Local energies of the spin-½ compass double comb

Each cell n ∈ ℤ has spins aₙ, bₙ and cₙ of length ½ (ħ = 1), and

H = Σₙ [bˣₙbˣₙ₊₁ + aᶻₙbᶻₙ + bᶻₙcᶻₙ].

Bound the ground-state energy per cell, e, by Barta's inequality with Jastrow functions.

Bounds are rounded outwards (lower ones down, upper ones and ⟨H⟩ up). Gaps come from the printed bounds.

Turning b₁, b₃, … by π about z leaves no positive off-diagonal element. The ground state is then nonnegative, so for any ψ > 0, e is an average of the local energy Hψ/ψ per cell over configurations, and at least its minimum. A pattern lists the sites in the order a₁, b₁, c₁, a₂, … and repeats.

For ψ = 1 the local energy is 0.25 on ↑↑↑, −0.25 on ↑↑↓, −0.75 on ↑↓↑, 0 on ↑↑↑↑↑↓ and −0.5 on ↑↑↓↑↓↑, and a search of all patterns finds nothing lower than −0.75.

For ψ = Πₙ u^(2 (aᶻₙbᶻₙ + bᶻₙcᶻₙ)), lowering bᶻₙ and lowering bᶻₙ₊₁ multiplies ψ by u^(−2aᶻₙ − 2cᶻₙ − 2aᶻₙ₊₁ − 2cᶻₙ₊₁); lowering bᶻₙ and raising bᶻₙ₊₁, by u^(−2aᶻₙ − 2cᶻₙ + 2aᶻₙ₊₁ + 2cᶻₙ₊₁) (with the values before the move).

pattern | local energy | at u = 5/7
↑↑↑ | 0.5 − 0.25u⁻⁴ | −0.4604
↑↑↓ | −0.25 | −0.2500
↑↓↑ | −0.5 − 0.25u⁴ | −0.5651
↑↑↑↑↑↓ | 0.25 − 0.25u⁻² | −0.2400
↑↑↓↑↓↑ | −0.25 − 0.25u² | −0.3776

Each piece of the local energy depends on at most six consecutive spins, so a configuration is a path through overlapping words, and the lowest is a cycle. The table shows a few, including the lowest from a search of them all, the pattern ↑↓↑, so e ≥ −0.5651.

A matrix-product state of bond dimension 16 gives e ≤ −0.5317. Each row below optimizes one factor for every product of z components of its type and of even degree. Distances count places in the order above. The factors printed above were simplified, so a row of the same type can do better. A gap is the distance to −0.5317 as a fraction of |e| ≈ 0.5317.

products | factors | e ≥ | gap | some lowest patterns | ⟨H⟩ in ψ | time
pairs, distance ≤ 1 | 3 | −0.560 | 5.3% | ↓↑↓, ↓↓↓ | −0.366 | 0.01 s
pairs, distance ≤ 2 | 6 | −0.560 | 5.3% | ↑↑↑, ↓↑↓, ↓↓↓ | −0.366 | 0.01 s
pairs, distance ≤ 3 | 9 | −0.560 | 5.3% | ↑↑↑, ↓↑↓, ↓↓↓ | −0.366 | 0.01 s
pairs, distance ≤ 4 | 12 | −0.560 | 5.3% | ↑↑↑, ↓↑↓, ↓↓↓ | −0.366 | 0.04 s
pairs, distance ≤ 5 | 15 | −0.560 | 5.3% | ↑↑↑, ↓↑↓, ↓↓↓ | −0.366 | 0.2 s
degree ≤ 4, distance ≤ 3 | 12 | −0.5387 | 1.3% | ↑↓↑, ↓↑↓, ↑↓↑↓↑↓ | −0.374 | 0.02 s
degree ≤ 4, distance ≤ 4 | 24 | −0.5387 | 1.3% | ↑↓↑, ↓↑↓, ↑↓↑↓↑↓ | −0.361 | 0.1 s

So local energies and that state give −0.5387 ≤ e ≤ −0.5317. The lower bound comes from the optimized factors of the row “degree ≤ 4, distance ≤ 3”, by a separate certificate that is not printed. For comparison, locally translation-invariant density matrices on eight spins give e ≥ −0.5387 (0.3 s).